Pairing of 7 active neutrons in the orbits above ⁹⁰Zr: quasi-spin bounds

Above a frozen core, the model keeps four levels (d5/2, s1/2, d3/2, g7/2) at ε = 0, 1.2, 2, 2.2 MeV, with room for 3, 1, 2, 4 time-reversed pairs. Of the 7 neutrons, one in g7/2 stays unpaired (seniority 1), and its fixed energy 2.2 is left out. With p_j pairs in level j, and S₊ = Σ S_j₊ creating a pair in any state,
H = 2.4 p₂ + 4 p₃ + 4.4 p₄ − G S₊S₋, G = 0.1 MeV.
Bound the lowest energy E in this sector.

Bounds are rounded outwards (lower ones down, upper ones up), and the terms that go into them to the safe side. Gaps come from the printed numbers, unless stated otherwise.

Blocking leaves Ω = 3, 1, 2, 3 places for 3 pairs. The levels are quasi-spins 3/2, 1/2, 1, 3/2, with S_j₊S_j₋ = p_j(Ω_j − p_j + 1). The Fermi sea p = (3, 0, 0, 0) gives E ≤ 0 − 0.1·(3·1) = −0.3. The total quasi-spin is ≤ 9/2, so its Casimir gives S₊S₋ ≤ 3·7 = 21 and E ≥ 0 − 0.1·21 = −2.1. The state φ that attains 21 fills each level to 1/3, and has energy (1/3)·23.6 − 2.1 ≤ 5.7667.

Schur complement. The state φ draws 3 of 9 places without replacement, so its energy variance is (3·6/8)·[95.84/9 − (23.6/9)²] ≤ 8.48889. Orthogonal to φ the quasi-spin is ≤ 7/2, so S₊S₋ ≤ 2·6 and H ≥ 0 − 0.1·12 = −1.2. With φ's energy rounded down, the lower root of (5.76666 − E)(−1.2 − E) = 8.48889 gives E ≥ −2.2579.

Barta. No off-diagonal element of H is positive, so E is at least the least local energy Hψ/ψ of any ψ > 0. With the amplitude Π x_j^p_j on each placement of the 3 pairs, Hψ/ψ = Σ 2ε_j p_j − G[3 + (Σ p_j/x_j)(Σ (Ω_j − p_j) x_j)]. For x = 1, 0.125, 0.0808, 0.07384, the five lowest of the 15 fillings p and the highest are
(0, 0, 0, 3): 13.2 − 0.1·(3 + 40.62839·3.2866) ≥ −0.4530
(3, 0, 0, 0): 0 − 0.1·(3 + 3·0.50812) ≥ −0.4525
(0, 1, 0, 2): 11.2 − 0.1·(3 + 35.0856·3.23544) ≥ −0.4518
(0, 1, 2, 0): 10.4 − 0.1·(3 + 32.75248·3.22152) ≥ −0.4513
(0, 1, 1, 1): 10.8 − 0.1·(3 + 33.91904·3.22848) ≥ −0.4507
(2, 0, 0, 1): 4.4 − 0.1·(3 + 15.5428·1.43428) ≥ 1.8707
So E ≥ −0.4530.

Pair vibrations (RPA). Close the lowest level, with three pairs and energy 0. Let b = S_j₋/√Ω_j above and S_j₊/√Ω_j below. Then b†b is at most the number of excitations and [b, b†] ≤ 1, so Bogoliubov's sum of squares for true bosons, if stable, still bounds H from below. The modes solve
3/z + 1/(2.4 − z) + 2/(4 − z) + 3/(4.4 − z) = 1/0.1.
At z = 0.3652 the left side is at most 8.21468 + 0.49145 + 0.55024 + 0.74354 < 1/0.1, so this chemical potential is stable, and the root below that is ≤ 0.3652. Its shift from the closed level gives the zero-point energy, so E ≥ 0 − (0.3652 − 0) ≥ −0.3652.

Cauchy–Schwarz. With weights w = 0.834509, 0.043856, 0.051544, 0.070091 of sum 1, S₊S₋ ≤ Σ S_j₊S_j₋/w_j, so H ≥ Σ f_j(p_j) with convex f_j:
f₁ = −(0.1/0.834509) p(4 − p), increments −0.35949, −0.11983, 0.11983
f₂ = 2.4 p − (0.1/0.043856) p(2 − p), increments 0.11981
f₃ = 4 p − (0.1/0.051544) p(3 − p), increments 0.11982, 4.00000
f₄ = 4.4 p − (0.1/0.070091) p(4 − p), increments 0.11985, 2.97328, 5.82672
The 3 smallest increments end at 0.11981 (next: 0.11982) and give p = (2, 1, 0, 0), so E ≥ −0.479324 + 0.11981 + 0 + 0 ≥ −0.359514.

The projected BCS state (S₁₊ + 0.052 S₂₊ + 0.031 S₃₊ + 0.028 S₄₊)³|blocked⟩/3! has a squared norm of about 1.02, the t³ coefficient of (1 + t)³ (1 + 0.002704 t) (1 + 0.000961 t)² (1 + 0.000784 t)³. It has ⟨p⟩ ≈ 2.98, 0.00798, 0.00568, 0.00695 and, from unrounded values, Σ 2ε_j⟨p_j⟩ ≤ 0.0724726 and ⟨S₊S₋⟩ ≥ 4.3129261, so E ≤ 0.0724726 − 0.1·4.3129261 ≤ −0.358820. Barta's least and greatest local energies Hψ/ψ for a converged ψ > 0 (15 components, 10 ms) give −0.359079 ≤ E ≤ −0.359078, with ⟨p⟩ ≈ 2.98, 0.00803, 0.00566, 0.00699. That upper bound is a gain of 0.059078 MeV on the sea, of which this projected state misses 0.44%.

The column G = 0.1 gives the gap from each lower bound above to −0.359078, as a share of that gain. The other two use their own gains, and retuned, unrounded bounds.
method | G = 0.025 | G = 0.1 | G = 0.4 | time
Casimir | 14207% | 2947% | 288% | <1 ms
Schur | 38342% | 3214% | 173% | <1 ms
Barta | 190% | 159% | 34% | 20 ms
bosons | 1.6% | 10% | 125% | 40 ms
Cauchy–Schwarz | 0.029% | 0.74% | 58% | 50 ms